Masses 1, 1 and 10 with charges 2, 3 and 1 in a 3D trap, at coupling 0.2

In the 3D continuum (ħ = 1), with no exchange symmetry imposed,
H = p₁²/2 + p₂²/2 + p₃²/20 + r₁² + 3r₂²/2 + r₃²/2 + 1.2/r₁₂ + 0.4/r₁₃ + 0.6/r₂₃.
Bound the lowest energy E.

Final and intermediate bounds are rounded outwards (lower ones down, upper ones up), with their coefficients rounded in the safe direction. Gaps come from the printed bounds.

1. No repulsion. Dropping the positive repulsion leaves independent oscillators, so E ≥ (3/2)(√2 + √3 + √10/10) ≥ 5.193.

2. Tangents. By convexity in r², g/r ≥ 3g/(2d) − gr²/(2d³):
d = 1.5: 1.2/r₁₂ ≥ 1.2 − 0.356r₁₂²/2
d = 1.4: 0.4/r₁₃ ≥ 0.4285 − 0.146r₁₃²/2
d = 1.3: 0.6/r₂₃ ≥ 0.6923 − 0.274r₂₃²/2
The potential is then at least 2.3208 + Σ Kᵢⱼrᵢ·rⱼ/2, with K = [1.498, 0.356, 0.146; 0.356, 2.37, 0.274; 0.146, 0.274, 0.58].

3. A sum of squares. For symmetric B and the mass matrix M, Σ ‖(∇ⱼ + (Br)ⱼ)ψ‖²/(2mⱼ) ≥ 0 says that the kinetic energy plus r·BM⁻¹Br/2 is at least (3/2)Σ Bᵢᵢ/mᵢ. B = [1.21, 0.13, 0.09; 0.13, 1.53, 0.15; 0.09, 0.15, 2.33] leaves
K − BM⁻¹B = [0.01619, −0.00155, −0.00337; −0.00155, 0.00995, −0.00215; −0.00337, −0.00215, 0.00651],
which is diagonally dominant, hence nonnegative. Dropping it, E ≥ 2.3208 + (3/2)(1.21 + 1.53 + 2.33/10) ≥ 6.780.

4. A Gaussian trial state. In exp(−r·Cr/20), ⟨pᵢ²⟩ = 0.15Cᵢᵢ, and each Cartesian component has the covariance 5C⁻¹. A component of rᵢⱼ has the variance σ² = 5(C⁻¹ᵢᵢ + C⁻¹ⱼⱼ − 2C⁻¹ᵢⱼ), and ⟨1/rᵢⱼ⟩ = √(2/π)/σ. Take C = [12, 2, 1; 2, 15, 2; 1, 2, 21], whose leading minors are 12, 176, 3641, with C⁻¹ = [311, −40, −11; −40, 251, −22; −11, −22, 176]/3641.
Kinetic energy: 0.075(12 + 15 + 21/10) = 2.1825
Trap: (15/2)(2·311 + 3·251 + 176)/3641 ≤ 3.1949
Repulsion: √(1456.4/π)·(1.2/√642 + 0.4/√509 + 0.6/√471) ≤ 1.9968
So E ≤ 2.1825 + 3.1949 + 1.9968 ≤ 7.375.

Result: 6.780 ≤ E ≤ 7.375. The gap is 27.3% of the trial energy's rise above step 1, 2.182.

Second case. With no exchange symmetry imposed,
H = p₁²/2 + p₂²/2 + p₃²/20 + r₁² + 3r₂²/2 + r₃²/2 + 3/r₁₂ + 1/r₁₃ + 1.5/r₂₃.

1. No repulsion. As in the last case.

2. Tangents. By convexity in r², g/r ≥ 3g/(2d) − gr²/(2d³):
d = 1.7: 3/r₁₂ ≥ 2.6470 − 0.611r₁₂²/2
d = 1.6: 1/r₁₃ ≥ 0.9375 − 0.245r₁₃²/2
d = 1.5: 1.5/r₂₃ ≥ 1.5 − 0.445r₂₃²/2
The potential is then at least 5.0845 + Σ Kᵢⱼrᵢ·rⱼ/2, with K = [1.144, 0.611, 0.245; 0.611, 1.944, 0.445; 0.245, 0.445, 0.31].

3. A sum of squares. B = [1.03, 0.25, 0.15; 0.25, 1.36, 0.27; 0.15, 0.27, 1.43] leaves
K − BM⁻¹B = [0.01835, 0.00945, 0.00155; 0.00945, 0.02461, 0.00169; 0.00155, 0.00169, 0.01011],
which is diagonally dominant, hence nonnegative. Dropping it, E ≥ 5.0845 + (3/2)(1.03 + 1.36 + 1.43/10) = 8.884.

4. A Gaussian trial state. Take C = [10, 3, 2; 3, 13, 3; 2, 3, 14], whose leading minors are 10, 121, 1588, with C⁻¹ = [173, −36, −17; −36, 136, −24; −17, −24, 121]/1588.
Kinetic energy: 0.075(10 + 13 + 14/10) = 1.83
Trap: (15/2)(2·173 + 3·136 + 121)/1588 ≤ 4.1326
Repulsion: √(635.2/π)·(3/√381 + 1/√328 + 1.5/√305) ≤ 4.1919
So E ≤ 1.83 + 4.1326 + 4.1919 ≤ 10.155.

Result: 8.884 ≤ E ≤ 10.155. The gap is 25.6% of the trial energy's rise above step 1, 4.962.

Third case. With no exchange symmetry imposed,
H = p₁²/2 + p₂²/2 + p₃²/20 + r₁² + 3r₂²/2 + r₃²/2 + 6/r₁₂ + 2/r₁₃ + 3/r₂₃.

1. No repulsion. Dropping the positive repulsion leaves independent oscillators, so E ≥ (3/2)(√2 + √3 + √10/10) ≥ 5.19.

2. Tangents. By convexity in r², g/r ≥ 3g/(2d) − gr²/(2d³):
d = 2: 6/r₁₂ ≥ 4.5 − 0.75r₁₂²/2
d = 2: 2/r₁₃ ≥ 1.5 − 0.25r₁₃²/2
d = 1.85: 3/r₂₃ ≥ 2.432 − 0.474r₂₃²/2
The potential is then at least 8.432 + Σ Kᵢⱼrᵢ·rⱼ/2, with K = [1, 0.75, 0.25; 0.75, 1.776, 0.474; 0.25, 0.474, 0.276].

3. A sum of squares. B = [0.93, 0.34, 0.14; 0.34, 1.28, 0.3; 0.14, 0.3, 1.24] leaves
K − BM⁻¹B = [0.01754, −0.0056, 0.00044; −0.0056, 0.013, 0.0052; 0.00044, 0.0052, 0.01264],
which is diagonally dominant, hence nonnegative. Dropping it, E ≥ 8.432 + (3/2)(0.93 + 1.28 + 1.24/10) ≥ 11.93.

4. A Gaussian trial state. Take C = [9, 4, 2; 4, 12, 3; 2, 3, 11], whose leading minors are 9, 92, 931, with C⁻¹ = [123, −38, −12; −38, 95, −19; −12, −19, 92]/931.
Kinetic energy: 0.075(9 + 12 + 11/10) ≤ 1.658
Trap: (15/2)(2·123 + 3·95 + 92)/931 ≤ 5.019
Repulsion: √(372.4/π)·(6/√294 + 2/√239 + 3/√225) ≤ 7.396
So E ≤ 1.658 + 5.019 + 7.396 ≤ 14.08.

Result: 11.93 ≤ E ≤ 14.08. The gap is 24.2% of the trial energy's rise above step 1, 8.89.